Levels of a power-law potential in two dimensions, bounded by its classical partition function

In the continuum in two dimensions, H = −∇² + V(r) (ħ = 1, mass ½), with V(r) = r^(1/3). Bound the lowest level E for |m| = 0, 1, 2, 3, 6, 9 and 10, from integrals of the Boltzmann factor e^(−tV). Errors, in brackets, are relative to the kinetic energy.

Bounds are rounded outwards (lower ones down, upper ones up). Errors come from the printed numbers, unless stated otherwise.

Dividing out r^|m| makes each of these levels a ground state in D = 2 + 2|m| dimensions. There the classical partition function is Z = cJ/t^(D/2), with J = ∫r^(D−1) e^(−tV) dr and c = 2^(1−D)/Γ(D/2). Golden–Thompson gives e^(−tE) ≤ Z for every t (Symanzik's bound). One can instead bound the kinetic energy by the density's entropy (log-Sobolev), and then use Gibbs' variational principle. That raises the bound to E ≥ (D ln(e/2) − ln Z)/t, which is exact for an oscillator. For comparison, Hardy's inequality gives E ≥ min[V + 0.25(D − 2)²/r²]. From above, ψ = e^(−tV/2) has the energy ⟨V⟩ + 0.25t²⟨V′²⟩, where V′ = 1/(3r^(2/3)). Integrals are enclosed in interval arithmetic, and errors are measured from the middle of a validated node count's interval.

For m = 0, D = 2, c = 1/2, J = 3Γ(6)/t⁶ and 1.4053 < E < 1.4054, with a kinetic energy near 0.201.
- Symanzik, at t = 5.7: J ≈ 0.01050 and ln Z ≈ −6.990, so E ≥ 1.226 (89%).
- Log-Sobolev, at t = 5.2: J ≈ 0.018209, so tE is at least about 0.6137 + 6.3476, and E ≥ 1.338 (34%). Numerically, Gibbs' step causes 89% of the unrounded error.
- The trial state, at t = 3.3: ⟨V⟩ ≈ 1.8182 and ⟨V′²⟩ ≈ 0.109807, so E ≤ 2.118 (355%).

The log-Sobolev bound in the other sectors:
|m| | c | t | J | ln Z | lower
1 | 1/8 | 8.1 | 0.0015013 | −12.7646 | 1.727 (19%)
2 | 1/64 | 11 | 0.00019192 | −19.9110 | 1.977 (14%)
3 | 1/768 | 13 | 0.00014288 | −25.7571 | 2.170 (10%)
6 | 1/5898240 | 19 | 0.00019674 | −44.7349 | 2.580 (6.0%)
9 | 1/190253629440 | 24 | 0.0064043 | −62.8029 | 2.872 (4.3%)
10 | 1/7610145177600 | 26 | 0.010121 | −70.0927 | 2.955 (3.9%)

The other two lower bounds, the trial state's upper bound, and the true level with its uncertified kinetic energy:
|m| | Hardy | Symanzik | trial state | E between | ⟨T⟩
1 | 1.506 (106%) | 1.582 (76%) | 2.109 (132%) | 1.7747 and 1.7748 | 0.254
2 | 1.837 (62%) | 1.811 (71%) | 2.251 (82%) | 2.0160 and 2.0161 | 0.288
3 | 2.062 (44%) | 1.988 (68%) | 2.391 (60%) | 2.2014 and 2.2015 | 0.314
6 | 2.514 (24%) | 2.363 (64%) | 2.723 (32%) | 2.6022 and 2.6023 | 0.372
9 | 2.823 (16%) | 2.631 (63%) | 2.986 (23%) | 2.8898 and 2.8899 | 0.413
10 | 2.909 (15%) | 2.707 (62%) | 3.058 (20%) | 2.9714 and 2.9715 | 0.424

Hardy beats Symanzik for |m| = 2, 3, 6, 9 and 10, but never beats log-Sobolev here.